The third electron miniband of a CdZnSe/ZnSe superlattice with eight layers in 18.9 nm

At zero in-plane momentum, an electron's envelope u(z) has H = −(d/dz) p (d/dz) + V, with p = (38.1/m) meV nm² for a relative mass m. These model layers repeat without end:

layer | material | d (nm) | V (meV) | m
1 | ZnSe | 0.8 | 250 | 0.16
2 | Cd0.3Zn0.7Se | 3.5 | 0 | 0.14
3 | ZnSe | 2 | 250 | 0.16
4 | Cd0.3Zn0.7Se | 4 | 0 | 0.14
5 | ZnSe | 0.8 | 250 | 0.16
6 | Cd0.3Zn0.7Se | 4 | 0 | 0.14
7 | ZnSe | 0.8 | 250 | 0.16
8 | Cd0.3Zn0.7Se | 3 | 0 | 0.14

Enclose miniband 3 for all Bloch vectors, in meV.

All bounds are rounded outwards (lower ones down, upper ones up). Widths, gaps and percentages come from the printed bounds.

A free (Neumann) cut lets u jump, so it can only lower the levels. A hard (Dirichlet) one forces u = 0, and can only raise them. Neither leaves any dependence on the Bloch vector. Cutting all eight interfaces leaves boxes with levels V + p(jπ/d)², from j = 0 if free and j = 1 if hard. Here p ≈ 238.1, 272.14, 238.1, 272.14, 238.1, 272.14, 238.1, 272.14 and pπ²/d² ≈ 3672, 219.3, 587.5, 167.9, 3672, 167.9, 3672, 298.4. Rounded outwards, the free levels start 0, 0, 0, 0 and the hard ones 168, 168, 220, 299.

Cutting through the middles of layers 1, 3, 5 and 7 leaves four wells.

between layers | lowest free levels ≥ | lowest hard levels ≤
1 and 3 | 50.5 | 116.9, 465.5
3 and 5 | 43.7, 199.6 | 95.9, 382.3
5 and 7 | 34.0, 190.5 | 113.6, 455.2
7 and 1 | 45.4, 281.3 | 180.0

Sorted, these put miniband 3 in [45.4, 116.9] and miniband 4 above 50.5, which doesn't separate them.

Each level is certified by a count. A layer's solution with end values u and w gives ⟨H − E⟩ = a(u² + w²) − 2buw, where q = √(|E − V|/p), a = pq cot qd and b = pq/sin qd (hyperbolic if E < V). Adding these forms gives an exact Schur complement, a cyclic matrix in which neighbouring interfaces couple by −b (the last by +b if u is antiperiodic). So the levels below E number Σ ⌊qd/π⌋, over layers with E > V, plus that matrix's negative pivots (Wittrick–Williams).

By Floquet theory the bottom of miniband 3 is the third periodic level. At E = 76, with p and q unrounded in the later columns:

layer | E − V | q | qd | a | b
1 | −174 | 0.8548 | 0.684 | 342.67 | 275.66
2 | 76 | 0.5285 | 1.850 | −41.17 | 149.59
3 | −174 | 0.8548 | 1.710 | 217.33 | 76.15
4 | 76 | 0.5285 | 2.114 | −86.80 | 167.98
5 | −174 | 0.8548 | 0.684 | 342.67 | 275.66
6 | 76 | 0.5285 | 2.114 | −86.80 | 167.98
7 | −174 | 0.8548 | 0.684 | 342.67 | 275.66
8 | 76 | 0.5285 | 1.585 | −2.10 | 143.83

From the interface before layer 1, the diagonal is 340.57, 301.50, 176.16, 130.53, 255.87, 255.87, 255.87, 340.57 and the corner entry −143.83. These rounded entries have pivots 341, 78.4, −109, 184, 102, −488, 314, 2.3, of the same signs as the exact ones, so the count is 0 + 2 = 2 and the bottom is above 76.

The top of miniband 3 is the third antiperiodic level. At E = 88.1:

layer | E − V | q | qd | a | b
1 | −161.9 | 0.8246 | 0.660 | 339.63 | 277.12
2 | 88.1 | 0.5690 | 1.991 | −69.26 | 169.62
3 | −161.9 | 0.8246 | 1.649 | 211.41 | 78.38
4 | 88.1 | 0.5690 | 2.276 | −131.77 | 203.32
5 | −161.9 | 0.8246 | 0.660 | 339.63 | 277.12
6 | 88.1 | 0.5690 | 2.276 | −131.77 | 203.32
7 | −161.9 | 0.8246 | 0.660 | 339.63 | 277.12
8 | 88.1 | 0.5690 | 1.707 | −21.21 | 156.29

From the interface before layer 1, the diagonal is 318.42, 270.37, 142.15, 79.64, 207.86, 207.86, 207.86, 318.42 and the corner entry 156.29. These rounded entries have pivots 318, 29.2, −843, 86.9, −268, 495, 124, −2.1, of the same signs as the exact ones, so the count is 0 + 3 = 3 and the top is below 88.1.

Bisecting on the same count gives the levels for each choice of cut:

cut at | bottom ≥ | top ≤ | excess over the last row's width | time
every interface | 0 | 220 | 1735% | –
every barrier | 45.4 | 116.9 | 496% | 0.5 s
middle of layer 1 only | 64.9 | 104.6 | 231% | 0.1 s on average
middle of layer 2 only | 73.4 | 107.0 | 180% | –
middle of layer 3 only | 76.02 | 88.19 | 1.5% | –
middle of layer 4 only | 68.6 | 117.8 | 310% | –
middle of layer 5 only | 65.5 | 89.7 | 102% | –
middle of layer 6 only | 71.5 | 108.6 | 209% | –
middle of layer 7 only | 73.5 | 100.3 | 124% | –
middle of layer 8 only | 68.9 | 88.2 | 61% | –
no cut | 76.08 | 88.07 | – | 0.1 s

The free cut in layer 1 loses about 11 at the bottom. Adding γu² just after it and subtracting γu² just before it changes nothing in the uncut crystal, but makes the bound 74.88 at γ = 210, 76.08 at γ = 430 and 75.82 at γ = 850 meV nm. These γ are chosen from the uncut crystal's edge state, as about half, once and twice its p(du/dz)/u ≈ 425 there.

With no cut, the bottom is also at most 76.09 and the top at least 88.06, so the width lies in [11.97, 11.99]. Miniband 2 ends in [64.40, 64.41], so the gap below lies in [11.67, 11.69]. Miniband 4 starts in [118.87, 118.88], so the gap above lies in [30.80, 30.82].